Casimir bounds for a Heisenberg magnet on an open chain of five sites

Site i has spin sᵢ and spin vector Sᵢ (ħ = 1). Enclose the lowest eigenvalue E₀ of
  (a) H = S₁·S₂ + S₂·S₃ + S₃·S₄ + S₄·S₅, with all spins 1/2
  (b) H = 4S₁·S₂ + S₂·S₃ + 2S₃·S₄ + 2S₄·S₅, with spin 1 on sites 1, 3 and 5; 1/2 on sites 2 and 4
  (c) H = 5S₁·S₂ + 3S₂·S₃ + 3S₃·S₄ + 5S₄·S₅, with all spins 1/2
  (d) H = 2S₁·S₂ + S₂·S₃ + S₃·S₄ + 2S₄·S₅, with all spins 1

Bounds are rounded outwards (lower ones down, upper ones up). Percentages come from the rounded numbers as printed.

(a) Giving each term its own lowest eigenvalue, E₀ ≥ −3. Larger blocks can do better, and the addition of angular momenta solves some of them.

If the spins of two groups of sites add up to p ≥ q, the scalar product of their spin vectors is at least −q(p + 1). Allowing stars (a site with some of its neighbours), write H as the sum of the left sides in
  S₂·(S₁ + S₃) ≥ −(1/2)·2 = −1
  S₄·(S₃ + S₅) ≥ −1
So E₀ ≥ −2.

For an upper bound, take a + b − c, where a = (1,2)(3,4), b = (2,3)(4,5), c = (1,2)(4,5) are products of singlets (↑↓ − ↓↑)/√2, with the free spin up. Between two of them, Sᵢ·Sⱼ is −3/4 or 3/4 times the overlap if their bonds link i to j in an odd or even number of steps, and otherwise 0. So
  ⟨a|H|a⟩ = (3/4)(−1 − 1) = −3/2
  ⟨a|b⟩ = 1/4, ⟨a|H|b⟩ = (3/16)(−1 − 1 − 1 − 1) = −3/4
  ⟨a|c⟩ = −1/2, ⟨a|H|c⟩ = (−3/8)(−1 − 1 − 1) = 9/8
  ⟨b|H|b⟩ = (3/4)(−1 − 1) = −3/2
  ⟨b|c⟩ = −1/2, ⟨b|H|c⟩ = (−3/8)(−1 − 1 − 1) = 9/8
  ⟨c|H|c⟩ = (3/4)(−1 − 1) = −3/2
and ⟨H⟩ = [−3/2 + 2·(−3/4) − 2·(9/8) − 3/2 − 2·(9/8) − 3/2]/[1 + 2·(1/4) − 2·(−1/2) + 1 − 2·(−1/2) + 1] = −21/11 ≤ −1.9090.

Hence −2 ≤ E₀ ≤ −1.9090, a gap of 4.8% of the trial energy's depth below the spectrum's mean (at 0). Numerically (uncertified) E₀ ≈ −1.9279, so the lower bound has 79% of the slack.

(b) Term by term, E₀ ≥ −9.

Allowing stars, write H as the sum of the left sides in
  3S₁·S₂ ≥ −3·(1/2)·2 = −3
  S₂·(S₁ + S₃) ≥ −(1/2)·3 = −3/2
  2S₄·(S₃ + S₅) ≥ −2·(1/2)·3 = −3
The shared terms add up: 3 + 1 = 4 for S₁·S₂. So E₀ ≥ −15/2 = −7.5.

For an upper bound, take the state with
  S₁ and S₂ coupled to spin 1/2 up, with scalar product −1 and ⟨S₁ᶻ⟩ = 2/3, ⟨S₂ᶻ⟩ = −1/6
  S₃ + S₅ (spin 2) and S₄ coupled to spin 3/2 up, with scalar product −3/2 and ⟨S₃ᶻ⟩ = ⟨S₅ᶻ⟩ = 9/10, ⟨S₄ᶻ⟩ = −3/10
In a group of sites at its largest spin p, Sᵢ acts as sᵢ/p times the group's spin, and an inner bond gives sᵢsⱼ. The moments follow from a rule: if spins p and q are coupled to total spin S with Sᶻ = S, the first has the mean z component [S(S+1) + p(p+1) − q(q+1)]/(2S + 2). A bond between separate factors of the state gives ⟨Sᵢᶻ⟩⟨Sⱼᶻ⟩. This gives ⟨H⟩ = 4·(−1) + (−1/6)·(9/10) + 2·(−3/4) + 2·(−3/4) = −7.15.

Hence −7.5 ≤ E₀ ≤ −7.15, a gap of 4.9% of the trial energy's depth below the spectrum's mean (at 0). Numerically E₀ ≈ −7.2374, so the lower bound has 75% of the slack.

(c) Term by term, E₀ ≥ −12.

Allowing stars, write H as the sum of the left sides in
  2S₁·S₂ ≥ −2·(1/2)·(3/2) = −3/2
  2S₄·S₅ ≥ −3/2
  3S₂·(S₁ + S₃) ≥ −3
  3S₄·(S₃ + S₅) ≥ −3
Here 2 + 3 = 5 for S₁·S₂, S₄·S₅. So E₀ ≥ −9.

For an upper bound, take −a + 2b − c, where a = (1,2)(3,4), b = (1,2)(4,5), c = (2,3)(4,5). Between two of them, Sᵢ·Sⱼ is −3/4 or 3/4 times the overlap if their bonds link i to j in an odd or even number of steps, and otherwise 0. So
  ⟨a|H|a⟩ = (3/4)(−5 − 3) = −6
  ⟨a|b⟩ = −1/2, ⟨a|H|b⟩ = (−3/8)(−5 − 3 − 5) = 39/8
  ⟨a|c⟩ = 1/4, ⟨a|H|c⟩ = (3/16)(−5 − 3 − 3 − 5) = −3
  ⟨b|H|b⟩ = (3/4)(−5 − 5) = −15/2
  ⟨b|c⟩ = −1/2, ⟨b|H|c⟩ = (−3/8)(−5 − 3 − 5) = 39/8
  ⟨c|H|c⟩ = (3/4)(−3 − 5) = −6
and ⟨H⟩ = [−6 − 4·(39/8) + 2·(−3) + 4·(−15/2) − 4·(39/8) − 6]/[1 − 4·(−1/2) + 2·(1/4) + 4 − 4·(−1/2) + 1] = −58/7 ≤ −8.2857.

Hence −9 ≤ E₀ ≤ −8.2857, a gap of 8.6% of the trial energy's depth below the spectrum's mean (at 0). Numerically E₀ ≈ −8.3037, so the lower bound has 97% of the slack.

(d) Term by term, E₀ ≥ −12.

Allowing stars, write H as the sum of the left sides in
  S₁·S₂ ≥ −1·2 = −2
  S₄·S₅ ≥ −2
  S₂·(S₁ + S₃) ≥ −1·3 = −3
  S₄·(S₃ + S₅) ≥ −3
Here 1 + 1 = 2 for S₁·S₂, S₄·S₅. So E₀ ≥ −10.

For an upper bound, take the state with
  S₄ and S₃ + S₅ (spin 2) coupled to spin 1 up, with scalar product −3 and ⟨S₃ᶻ⟩ = ⟨S₅ᶻ⟩ = 3/4, ⟨S₄ᶻ⟩ = −1/2
  the singlet S₁·S₂ = −2
This gives ⟨H⟩ = 2·(−2) − 3/2 + 2·(−3/2) = −17/2 = −8.5.

Hence −10 ≤ E₀ ≤ −8.5, a gap of 18% of the trial energy's depth below the spectrum's mean (at 0). Numerically E₀ ≈ −9.2262, so the lower bound has 52% of the slack.